A moment hierarchy for spins 1/2 on a polyhedron of 8 triangles and 12 quadrilaterals

All 18 sites have spin s = 1/2. H = Σ J Sᵢ·Sⱼ over 36 bonds:
J = 1 on the path 1–2–…–18, 1–6, 1–10, 2–15, 3–6, 3–16, 3–18, 4–13, 5–12, 6–8, 7–9, 7–10, 8–12, 9–12, 10–15, 11–14, 13–17, 13–18, 15–17, 16–18
It has 262,144 states and 12 site symmetries. Enclose its ground-state energy E₀.

Bounds are rounded outwards (lower ones down, upper ones up). Gaps and percentages come from the printed bounds.

Luttinger–Tisza. As a matrix, J + diag(μ) ⪰ 0 for μ = 2.94 on {1,2,4,5,11,14}, 4.27 on {3,6,10,12,13,15} and 1.37 on {7,8,9,16,17,18}. Then H + ½Σ μSᵢ² is a sum of squares, and E₀ ≥ −½Σ μ s(s+1) = −½(6×2.94×0.75 + 6×4.27×0.75 + 6×1.37×0.75) ≥ −19.3050. With s² instead, unentangled states have ⟨H⟩ ≥ −6.4350.

Or split H into solvable pieces and their symmetry images, and add up the minima. S(A) sums the spins on the sites A:
  0.5 S₁·S(2,6,10) ≥ −0.5×(1/2)×(3/2 + 1) = −0.625 [6 images]
  0.5 S₃·S(2,4,6) ≥ −0.5×(1/2)×(3/2 + 1) = −0.625 [6 images]
  0.5 S(3,16,18)² ≥ 0.5×(1/2)×(3/2) = 0.375; likewise S(6,7,8)², S(7,9,10)², S(8,9,12)², S(13,17,18)² and S(15,16,17)²
Pairs in several pieces get their full J: 2×0.5 = 1 on 1–2, 1–6, 3–6 (and pairs equivalent by symmetry). Subtract the squares' s(s+1) terms, 9×0.75 = 6.75. So E₀ ≥ −6×0.625 − 6×0.625 + 6×0.375 − 6.75 = −12. Luttinger–Tisza's optimum would make 0.5 S₁·S(2,6,10) ≈ −1.10, below its minimum.

Singlets on 1–2, 3–4, 5–12, 6–8, 7–9, 10–11, 13–14, 15–16, 17–18 give E₀ ≤ −9×0.75 = −6.75.

Matrix-product states of spin 0 keeping 10, 30, 100 and 126 multiplets (2 s) certify E₀ ≤ −9.8725, −9.9374, −9.9612 and −9.9612. From below, minimize ⟨H⟩ over moments that obey ⟨O†O⟩ ≥ 0 for O in a growing span of operators, and two commutator conditions that any ground state meets. Quadratics are Sᵢ·Sⱼ, Sᵢ×Sⱼ and the symmetric traceless tensors SᵢᵃSⱼᵇ. Gaps are relative to the best trial energy, −9.9612:
  the identity and the 18 spins, which is Luttinger–Tisza with the best μ (21 moments, <0.1 s): E₀ ≥ −19.2509, gap 93%
  + quadratics on the 36 bonds (173 moments, 0.1 s): E₀ ≥ −10.7241, gap 7.7%
  + quadratics on 96 pairs within distance 2 (732 moments, 1 s): E₀ ≥ −10.4717, gap 5.1%
  + quadratics on all 153 pairs (867 moments, 2 s): E₀ ≥ −10.3437, gap 3.8%
  + ⟨[H, Sᵢ·Sⱼ×Sₖ]⟩ = 0 (867 moments, 2 s): E₀ ≥ −10.3123, gap 3.5%
  + ⟨[O†, [H, O]]⟩ ≥ 0 (867 moments, 10 s): E₀ ≥ −10.2584, gap 3.0%
  + Sᵢ(Sⱼ·Sₖ) and Sᵢ·Sⱼ×Sₖ on connected sites (4229 moments, 49 s): E₀ ≥ −10.0425, gap 0.82%
So −0.55792 ≤ E₀/18 ≤ −0.55340. Entanglement gains at least −6.435 + 9.9612 = 3.5262, and the enclosure's width, 0.0813, is 2.3% of that.

The quadratics gain 8.9072 in reaching −10.3437. That bound falls to −10.5130 (2% of the gain lost) without Sᵢ·Sⱼ, falls to −10.4775 (2% of the gain lost) without Sᵢ×Sⱼ and falls to −10.3542 (under 1% of the gain lost) without the tensors.

Uncertified mean ⟨Sᵢ·Sⱼ⟩ in the last relaxation (trial state in brackets), for 66 of the 153 pairs:
  distance 1: −0.462 (−0.461) on 3 pairs like 1–2, −0.336 (−0.333) on 12 pairs like 1–6, −0.333 (−0.342) on 3 pairs like 3–6, −0.180 (−0.172) on 12 pairs like 3–16, −0.245 (−0.248) on 6 pairs like 7–8
  distance 2: 0.202 (0.203) on 12 pairs like 1–3, 0.162 (0.163) on 6 pairs like 1–5
  distance 3: −0.165 (−0.170) on 6 pairs like 1–4
  distance 4: 0.125 (0.128) on 6 pairs like 1–13
The pieces' gap of 20% arises as the trial state's unrounded correlations give 0.5 S₁·S(2,6,10) ≈ −0.56 against −0.625, 0.5 S₃·S(2,4,6) ≈ −0.50 against −0.625 and 0.5 S(3,16,18)² ≈ 0.53 against 0.375.

With ⟨H⟩ at most the trial energy, quadratics and commutators certify that in any ground state ⟨Sᵢ·Sⱼ⟩, averaged over the 12 pairs like 3–16, is in [−0.305, −0.144], out of [−0.75, 0.25]. Likewise S(S+1) ≤ 2.3, so the total spin is at most 1.